A moment bootstrap for the Hubbard model on a chain with four-rings, pentagons and three sites per cell at n = 3/2

Spin-½ electrons move on an infinite one-dimensional lattice with sites A, B and C in each cell. Each cell's bonds, with the far end's cell offset in brackets, are of three types:
  α: A–B, B–C
  β: A–C(1)
  γ: B–A(1), C–B(1)
Coordination numbers are 3 for A and C, and 4 for B.

  H = −Σ_bonds t T_ij + Σ_sites U d_i,

with T_ij = Σ_σ (c†_iσ c_jσ + h.c.), n_i = n_i↑ + n_i↓ and d_i = n_i↑ n_i↓. Here t = 1 and U = 3. There are n = 3/2 electrons per site, or 9/2 per cell, and e is the ground-state energy per site. Which families of operators raise the lower bound on e most?

Bounds on e are rounded outwards (lower ones down, upper ones up). Gaps and percentages come from the rounded bounds.

For any operators O_a, the matrix ⟨O_a† O_b⟩ is positive semidefinite. The expectation values (moments) of a ground state averaged over the symmetries of H obey this. So the least energy of all symmetric moments that do, and that have the given density, is a lower bound, which a sum of squares certifies. Sites are named by position, so B1 is site B of cell 1. The equations of motion
  [c↑(A1), H] = −[c↑(B0) + c↑(B1) + c↑(C2)] + 3 n↓(A1) c↑(A1),
  [c↑(B1), H] = −[c↑(C0) + c↑(A1) + c↑(C1) + c↑(A2)] + 3 n↓(B1) c↑(B1)
suggest which O to try.

Positive density matrices on single bonds, kept throughout, give e ≥ −0.16677. At that optimum the amplitudes g = ⟨c†_i↑ c_j↑⟩ around site B have Σg² = 4 × 0.251² ≈ 0.252, above Pauli's limit ⟨n↑⟩(1 − ⟨n↑⟩) = 0.7456 × 0.2544 ≈ 0.190. Operators are taken from windows: those of radius 0 to 4, counted in bonds, around the site A0 hold 1, 4, 11, 17 and 23 sites. Taking as O every c_i and c†_i in the largest window gives 0.25762. That optimum has Σg² = 2 × 0.199² + 2 × 0.195² ≈ 0.155. The site is empty, spin up, spin down or doubly occupied with probabilities 0, 0.314, 0.314 and 0.372, for which Cauchy–Schwarz allows 0.314(√0 + √0.372)² ≈ 0.117, so no state has these moments. Adding b_iσ = (2n_i,−σ − 1)c_iσ gives 0.36291. With windows of radius 0, 1, 2, 3 and 4 this bound is −0.16677, −0.03431, 0.32889, 0.35805 and 0.36291.

Upper bounds come from trial states. Uncorrelated sites, filled at random so as to minimize just the on-site terms, have energy 1.5. A Hartree–Fock state with no appreciable local spins and about equal densities on equivalent sites gives e ≤ 0.45965. Matrix-product states of bond dimension 16, 40 and 100 give e ≤ 0.45470, 0.42322 and 0.41341. A gap is the distance from a lower bound to 0.41341, relative to the energy 1.5 − 0.41341 = 1.08659 gained over the uncorrelated sites.

Each round now tries every remaining family and keeps the best. One-site operators fill the window of radius 2, and the others that of radius 1, which has 3 bonds. Here a pair i, j is a bond; a triple i, j, k is any three connected sites; l is two bonds from i; ñ_i = n_i − 1; S is the spin. Adjoints and all spin components are included. The 3-site ρ is the density matrix of the sites A0 B0 A1 and A0 B0 C1. A ground state also has ⟨[H, O]⟩ = 0, which is tried for number-conserving O of low degree whose equation needs no new moments. Trials above a size limit were skipped. Each entry is the rise of the rounded lower bound, in percent of the distance 0.05050 from 0.36291 to the upper bound, and 0 stands for anything under 0.05.
family | new moments at first | round 1 | round 2 | round 3 | round 4 | round 5 | round 6
{n_i, n_i², S_i, c†_i c_j} | 158 | 0 | 0 | 0.4 | 0.2 | 0.1 | not tried
{c_i c_i, c_i c_j} | 47 | 0 | 0 | 0 | 0 | 0.3 | 0.2
ñ_i c_j | 226 | 7.9 | 3.6 | 3.5 | not tried | not tried | not tried
S_i c_j | 226 | 22.2 | kept | kept | kept | kept | kept
c†_i c_j c_j | 223 | 4.2 | 2.6 | 2.6 | not tried | not tried | not tried
S_i S_j | 6 | 0 | 0 | 0 | 0 | 0 | 0
{c†_i b_j, b†_i b_j} | 45 | 0.6 | 0 | 0.1 | 0 | 0 | 0
c†_i c_j c_k | 810 | 1.8 | 6.9 | kept | kept | kept | kept
S_i c_l | 223 | 2.4 | 4.5 | 3.6 | kept | kept | kept
S_i S_l | 9 | 0 | 0 | 0 | 0 | 0 | 0
3-site ρ | 148 | 1.9 | 0.9 | 0.7 | 0.2 | 0.4 | kept
⟨[H, O]⟩ = 0 | 0 | 2.8 | 1.2 | 1.9 | 1.3 | kept | kept
Once S_i c_j is in, the gain from c†_i c_j c_k grows from 1.8% to 6.9%.

In the ladder each row adds to those above it. The last columns are some uncertified means at one optimum. Sums and limits use their unrounded values.
added | moments | largest matrix | seconds for this solve alone | lower bound | gap | d_i on A and C | d_i on B | T_ij on α | T_ij on β | T_ij on γ | Σg² | its Cauchy–Schwarz limit
bonds only | 32 | 4 | <0.1 | −0.16677 | 53% | 0.505 | 0.492 | 1.004 | 0.991 | 1.004 | 0.252 | 0.137
c_i | 73 | 23 | <0.1 | 0.25762 | 14% | 0.564 | 0.372 | 0.795 | 0.574 | 0.782 | 0.155 | 0.117
b_i | 176 | 46 | 0.1 | 0.36291 | 4.6% | 0.545 | 0.460 | 0.758 | 0.648 | 0.699 | 0.133 | 0.180
S_i c_j | 402 | 52 | 0.2 | 0.37410 | 3.6% | 0.556 | 0.455 | 0.739 | 0.622 | 0.740 | 0.137 | 0.187
c†_i c_j c_k | 1224 | 70 | 1 | 0.37760 | 3.3% | 0.556 | 0.458 | 0.741 | 0.624 | 0.736 | 0.136 | 0.189
S_i c_l | 1447 | 76 | 2 | 0.37944 | 3.1% | 0.555 | 0.463 | 0.741 | 0.628 | 0.735 | 0.136 | 0.190
⟨[H, O]⟩ = 0 | 1447 | 76 | 2 | 0.38012 | 3.1% | 0.561 | 0.455 | 0.744 | 0.616 | 0.742 | 0.138 | 0.193
3-site ρ | 1546 | 76 | 3 | 0.38030 | 3.0% | 0.561 | 0.454 | 0.745 | 0.616 | 0.742 | 0.138 | 0.194
{c_i c_i, c_i c_j} | 1575 | 76 | 3 | 0.38039 | 3.0% | 0.562 | 0.454 | 0.746 | 0.616 | 0.742 | 0.138 | 0.194
all the others at once | 2290 | 88 | 7 | 0.38322 | 2.8% | 0.564 | 0.452 | 0.748 | 0.615 | 0.740 | 0.138 | 0.194

From the bound 0.38039 after round 6, leaving out c_i costs 0.30049; b_i costs 0.06884; S_i c_j costs 0.00947; c†_i c_j c_k costs 0.00322; S_i c_l costs 0.00147; ⟨[H, O]⟩ = 0 costs 0.00082; 3-site ρ costs 0.00012; {c_i c_i, c_i c_j} costs 0.00009.

The gap 0.03019 of the best bound splits among the terms of H by the difference of their uncertified means:
term | coefficient per site | mean in the bound | in the best trial state | part of the gap
d_i on A and C | 2 | 0.5642 | 0.5661 | 0.004
d_i on B | 1 | 0.4518 | 0.4681 | 0.016
T_ij on α bonds | −2/3 | 0.7484 | 0.7659 | −0.012
T_ij on β bonds | −1/3 | 0.6145 | 0.5668 | 0.016
T_ij on γ bonds | −2/3 | 0.7397 | 0.7308 | 0.006

Result: 0.38322 ≤ e ≤ 0.41341, a gap of 2.8%. The best mean-field energy found, 0.45965, is too high by 0.04624 to 0.07643.